Moment bounds for a linear bridge between formally t₂g³ and t₂g⁵ ions

The cluster has eight orbitals and 12 electrons, with model parameters in eV:
- ion A: orbitals xz, yz and xy at ε = −12; U = 6, J = 1
- ligand L: orbitals x and y at ε = −6; U = 3, J = 0.6
- ion B: orbitals xz, yz and xy at ε = −17, with xz raised by 0.5; U = 6, J = 1
Each atom has Σ εᵢnᵢ + U Σ nᵢ↑nᵢ↓, plus Kanamori's (U − 5J/2)nᵢnⱼ − 2J Sᵢ·Sⱼ + J(c†ᵢ↑c†ᵢ↓cⱼ↓cⱼ↑ + h.c.) for each pair of its orbitals. The hopping −t Σσ (c†ᵢσ cⱼσ + h.c.) has t = 0.5 for A(xz)–L(x), A(yz)–L(y), B(xz)–L(x) and B(yz)–L(y).

E(S) is this finite model's lowest energy with total spin S, measured from −83.5 eV, the rounded minimum without hopping. Do high-degree operators on single atoms or bilinears between atoms give the better lower bound?

Bounds are rounded outwards (lower ones down, upper ones up). Gaps and percentages come from the printed numbers, and those marked ≤ are rounded up.

Writing n(s) for n electrons with spin s, the interacting atoms have these lowest energies at and near their fillings:
- A: 2(0) at −19; 2(1) at −21; 3(1/2) at −24; 3(3/2) at −27; 4(0) at −23; 4(1) at −25
- L: 2(0) at −9.6; 2(1) at −10.8; 3(1/2) at −12; 4(0) at −12
- B: 4(0) at −42.732; 4(1) at −44.5; 5(1/2) at −44.5; 6(0) at −41

Without hopping, a lowest state has 3(3/2) on A, 4(0) on L and 5(1/2) on B, at −27 − 12 − 44.5. With it, numerical eigenvectors give E(0) ≤ 1.1579, E(1) ≤ −0.3069 and E(2) ≤ −0.3002. For certified lower bounds we minimize ⟨H⟩ over symmetric moments that make ⟨X†Y⟩ positive semidefinite for X and Y in one list for the whole cluster, in a state annihilated by Σnᵢ − 12, by the total Sᶻ − S and S⁺, and by operators that lead to an impossible sector. The list always has 1, c, c† and the bilinears within each atom.

One route adds the bilinears between atoms, which gives the D, Q and G conditions. The other makes each interacting atom's density matrix positive, and adds the spin-½ parts of its cubic operators c†cc, with adjoints, in which just one orbital, a hopping one, appears an odd number of times. For example, with A's orbitals numbered in order, the commutator of c₁↑ with that atom's energy is −12c₁↑ + 6n₁↓c₁↑ + 3n₂↑c₁↑ + 4n₂↓c₁↑ − S⁻₂c₁↓ + c†₁↓c₂↓c₂↑ + 3n₃↑c₁↑ + 4n₃↓c₁↑ − S⁻₃c₁↓ + c†₁↓c₃↓c₃↑. Sets that were too large or didn't converge for S = 1 are left out.

constraints | moments for each S | seconds | E(1) ≥ | E(2) ≥ | gap/|E(1)|
atomic density matrices | 383, 383 | 1.3 | −0.542 | −0.3674 | 77%
those + cubic | 947, 947 | 5.8 | −0.3502 | −0.3009 | 14%
DQG | 678, 678 | 2.2 | −0.3097 | −0.3003 | 0.91%
DQG + atomic density matrices | 803, 803 | 7.0 | −0.3091 | −0.3003 | 0.72%

For the triplet, which hopping takes down to −0.307 eV, the atomic route leaves 15 times the gap that DQG does. The trial states put the quintet 6.7 meV above the triplet, and the table proves at least 6.6 meV. These are some uncertified optimal moments for S = 1, each rounded on its own, where a hop is Σσ (c†c + h.c.).

mean of | first row | with cubic | DQG | last row | trial state, symmetrized
electrons in A(xz) | 1.050 | 1.046 | 1.054 | 1.053 | 1.052
electrons in A(yz) | 1.000 | 1.062 | 1.055 | 1.054 | 1.052
electrons in A(xy) | 1.219 | 1.048 | 1.002 | 1.000 | 1.000
electrons in L(x) | 1.831 | 1.903 | 1.928 | 1.929 | 1.931
electrons in L(y) | 1.900 | 1.935 | 1.947 | 1.948 | 1.949
electrons in B(xz) | 1.068 | 1.018 | 1.019 | 1.018 | 1.018
electrons in B(yz) | 1.932 | 1.987 | 1.995 | 1.998 | 1.998
electrons in B(xy) | 2.000 | 2.000 | 2.000 | 2.000 | 2.000
spin squared on A | 3.274 | 3.474 | 3.555 | 3.561 | 3.568
spin squared on B | 0.750 | 0.747 | 0.738 | 0.737 | 0.736
hop A(xz)–L(x) | 0.717 | 0.467 | 0.445 | 0.445 | 0.440
hop A(yz)–L(y) | 0.633 | 0.491 | 0.441 | 0.440 | 0.435
hop L(x)–B(xz) | 0.723 | 0.412 | 0.290 | 0.289 | 0.286
hop L(y)–B(yz) | 0.165 | 0.051 | 0.022 | 0.019 | 0.017
spin product of A and B | −1.000 | −1.127 | −1.177 | −1.179 | −1.181

Scaling every hopping changes the comparison as follows.

S | factor | E(S) ≤ | with cubic | gap | DQG | gap
1 | 0.25 | −0.02002 | −0.0215 | 7.4% | −0.02056 | 2.7%
1 | 0.5 | −0.07934 | −0.0863 | 8.8% | −0.07977 | 0.54%
1 | 2 | −1.1188 | −1.381 | 23% | −1.1407 | 2.0%
1 | 4 | −3.7344 | −4.410 | 18% | −3.7814 | 1.3%
2 | 0.25 | −0.019990 | −0.019993 | ≤0.02% | −0.019992 | ≤0.02%
2 | 0.5 | −0.078842 | −0.078867 | 0.032% | −0.078843 | ≤0.01%
2 | 2 | −1.05057 | −1.0628 | 1.2% | −1.05060 | ≤0.01%
2 | 4 | −3.20924 | −3.316 | 3.3% | −3.20943 | ≤0.01%